A stack of two layers of electrons

Fermions with the Coulomb interaction fill parallel planes, each with density 1/(πr_s²) and a neutralizing background in that plane, with no tunnelling. In Hartree units, we bound the ground-state energy per particle, ε, for d = 1.5, 5 and 10.

Layer | Height z | Charge | r_s | Flavours | Principal masses
1 | 0 | −1 | 3 | 1 | 1, 4
2 | d | −1 | 5 | 6 | 1, 4

Bounds on ε are rounded outwards (lower ones down, upper ones up). Gaps and the trial's gain come from the printed numbers.

A layer with ν flavours has kinetic energy at least t = 1/(ν m r_s²), and its Fermi sea has the exchange energy −8/(3π√ν r_s), with m the masses' geometric mean and exchange reduced by the ellipse. From above, each layer is independently a sea, a polarized sea or a crystal (a polarized determinant of Gaussians on a triangular lattice). Let x be its share of the particles.

Layer | Share x | t | Exchange | Best state | Kinetic | Potential
1 | 25/34 | 0.05556 | −0.275 | sea | 0.0556 | −0.2747
2 | 9/34 | 0.00333 | −0.0673 | crystal | 0.0359 | −0.1887
So Σxt = 0.0417 and ε ≤ −0.201.

From below (Onsager, Lieb–Narnhofer), smear each charge of layer i, and its background, over a ball of radius Rᵢ, and let zᵢⱼ be the layers' distances. By Newton's theorem that can only lower repulsion. The smeared energy is positive, once the self-energies 3x/(5R) are added. A sheet's potential is −2πn|z|, so unsmearing the backgrounds costs xᵢ⟨|zᵢⱼ + h − h′| − zᵢⱼ⟩/r_s,j² for each ordered pair of layers, h and h′ being heights in their balls. Within a layer that's 18xR/(35r_s²). For hollow shells 3/5 and 18/35 become 1/2 and 2/3.

d = 1.5 | 1 | 2
R | 2.9 | 3.1
R/r_s | 0.97 | 0.62
self-energy | 0.1521 | 0.0512
own background | 0.1218 | 0.0169
The overlap 1–2 (2.9 + 3.1 > 1.5) costs 0.0279. So ε ≥ 0.0417 − 0.2033 − 0.1387 − 0.0279, which certifies −0.329.

d = 5 | 1 | 2
R | 3.2 | 4.7
R/r_s | 1.1 | 0.94
self-energy | 0.1379 | 0.0338
own background | 0.1345 | 0.0256
The overlap 1–2 (3.2 + 4.7 > 5) costs 0.0015. So ε ≥ 0.0417 − 0.1717 − 0.1601 − 0.0015, which certifies −0.292.

d = 10 | 1 | 2
R | 3.2 | 5.4
R/r_s | 1.1 | 1.1
self-energy | 0.1379 | 0.0294
own background | 0.1345 | 0.0294
No two layers' balls overlap. So ε ≥ 0.0417 − 0.1673 − 0.1639, which certifies −0.290.

ε ≥ | d = 1.5 | d = 5 | d = 10
equal shells | −0.345 (R = 2.3) | −0.310 (R = 2.8) | −0.310 (R = 2.9)
unequal shells | −0.345 | −0.305 | −0.303
unequal balls | −0.329 | −0.292 | −0.290
best gap/0.243, the trial's gain over Σxt | 53% | 37% | 37%